Local energies of the spin-1 XXZ J₁–J₂ chain with a field along z

Each site n ∈ ℤ has a spin Sₙ of length 1 (ħ = 1), and

H = Σₙ [SˣₙSˣₙ₊₁ + SʸₙSʸₙ₊₁ + 2 SᶻₙSᶻₙ₊₁ + 0.75 (SˣₙSˣₙ₊₂ + SʸₙSʸₙ₊₂) + 1.5 SᶻₙSᶻₙ₊₂ − 3 Sᶻₙ].

Bound the ground-state energy per site, e, by Barta's inequality with Jastrow functions.

Bounds are rounded outwards (lower ones down, upper ones up). Gaps come from the printed bounds.

No pattern of turns by π about z, repeating every one or two sites, makes all off-diagonal elements negative. So replace each by minus its size, which gives an energy e′ ≤ e. The gaps below include e − e′. The ground state is then nonnegative, so for any ψ > 0, e′ is an average of the local energy Hψ/ψ per site over configurations, and at least its minimum. For spins of length s and z component m, put ψ = φ Π √binomial(2s, s + m). A step from m to m ± 1 then contributes s ∓ m in place of a square root. In patterns, +, 0 and − are m = 1, 0 and −1.

For φ = 1 the local energy is 0.5 on the repeated pattern +, −1.75 on 0, 6.5 on −, −2.125 on +0, −4.5 on ++−, −3.625 on ++0− and −4 on ++−−, and a search of all patterns finds nothing lower than −4.5.

For φ = Πₙ u^((Sᶻₙ)²), lowering Sᶻₙ and raising Sᶻₙ₊₁ multiplies φ by u^(−2Sᶻₙ + 2Sᶻₙ₊₁ + 2); lowering Sᶻₙ and raising Sᶻₙ₊₂, by u^(−2Sᶻₙ + 2Sᶻₙ₊₂ + 2) (with the values before the move).

pattern | local energy | at u = 7/5
+ | 0.5 | 0.5000
0 | −1.75u² | −3.4300
− | 6.5 | 6.5000
+0 | −1.75 − 0.375u² | −2.4850
++− | −13/6 − (7/3)u⁻² | −3.3571
+000 | −1.625 − 0.875u² | −3.3400

Each piece of the local energy depends on at most three consecutive spins, so a configuration is a path through overlapping words, and the lowest is a cycle. The table shows a few, including the lowest from a search of them all, the pattern 0, so e ≥ −3.43.

For φ = Πₙ u^((Sᶻₙ)²) v^(SᶻₙSᶻₙ₊₁) w^(SᶻₙSᶻₙ₊₂) t^(SᶻₙSᶻₙ₊₃), lowering Sᶻₙ and raising Sᶻₙ₊₁ multiplies φ by u^(−2Sᶻₙ + 2Sᶻₙ₊₁ + 2) v^(−Sᶻₙ₋₁ + Sᶻₙ − Sᶻₙ₊₁ + Sᶻₙ₊₂ − 1) w^(−Sᶻₙ₋₂ + Sᶻₙ₋₁ − Sᶻₙ₊₂ + Sᶻₙ₊₃) t^(−Sᶻₙ₋₃ + Sᶻₙ₋₂ − Sᶻₙ₊₃ + Sᶻₙ₊₄); lowering Sᶻₙ and raising Sᶻₙ₊₂, by u^(−2Sᶻₙ + 2Sᶻₙ₊₂ + 2) v^(−Sᶻₙ₋₁ + Sᶻₙ₊₃) w^(−Sᶻₙ₋₂ + Sᶻₙ − Sᶻₙ₊₂ + Sᶻₙ₊₄ − 1) t^(−Sᶻₙ₋₃ + Sᶻₙ₋₁ − Sᶻₙ₊₃ + Sᶻₙ₊₅).

pattern | local energy | at u = 24/23, v = 16/23, w = 10/13, t = 25/24
+ | 0.5 | 0.5000
0 | −u²v⁻¹ − 0.75u²w⁻¹ | −2.6268
− | 6.5 | 6.5000
+0 | −0.75 − vw⁻²t² − 0.375u²w⁻¹ | −2.5565
++− | −13/6 − (4/3)u⁻²vw²t⁻⁴ − u⁻²v²wt⁻⁴ | −2.8852
+0+− | −1 − u⁻²v²w⁻²t³ − 0.375w − 0.5v²w⁻⁴t³ | −2.9185
++00000 | −11/14 − (3/14)v⁻¹t − (2/7)v⁻¹w − (1/7)(u²v⁻²t + u²v⁻¹w⁻¹t + u²v⁻¹wt⁻¹ + u²t⁻¹) − (3/28)(u²v⁻¹w⁻²t² + u²w⁻¹ + u²vt⁻²) | −2.9086
+++−00++00− | −17/22 − (3/11)u⁻²v⁻¹w²t² − (4/11)u⁻²t³ − (3/22)(v⁻²wt³ + v⁻¹t³ + w⁻¹t² + t) − (2/11)(v⁻¹t² + vw⁻¹) − (1/11)(u²v⁻³w²t + u²vw⁻²t⁻¹) | −2.92331

With words of nine spins, the search finds no cycle below the pattern +++−00++00−, so e ≥ −2.9234.

A matrix-product state of bond dimension 32 gives e ≤ −2.3320. Each row below optimizes one factor for every product of z components of its type, but for the conserved total, whose factor affects only ⟨H⟩. The factors printed above were simplified, so a row of the same type can do better. A gap is the distance to −2.3320 as a fraction of |e| ≈ 2.3320.

products | factors | e ≥ | gap | some lowest patterns | time
one site | 1 | −3.377 | 45% | 0, ++− | 0.01 s
pairs, distance ≤ 1 | 2 | −3.325 | 43% | 0, ++−, ++−0+0− | 0.01 s
pairs, distance ≤ 2 | 3 | −2.917 | 25% | ++−, +++0−−0, ++00000 | 0.03 s
pairs, distance ≤ 3 | 4 | −2.901 | 24% | ++−, +0+−, ++00000 | 0.1 s
degree ≤ 4, distance ≤ 2 | 13 | −2.834 | 22% | ++−, +000, +++0−0 | 0.1 s
degree ≤ 4, distance ≤ 3 | 26 | −2.807 | 20% | ++−, +0+−+−, ++0−+0+0− | 2 s

So local energies and that state give −2.807 ≤ e ≤ −2.3320. The lower bound comes from the optimized factors of the row “degree ≤ 4, distance ≤ 3”, by a separate certificate that is not printed. For comparison, locally translation-invariant density matrices on five spins give e ≥ −2.3407 (0.4 s), a gap of 0.0087, which is 55 times narrower than the 0.4750 of local energies. Altogether, with those density matrices, −2.3407 ≤ e ≤ −2.3320.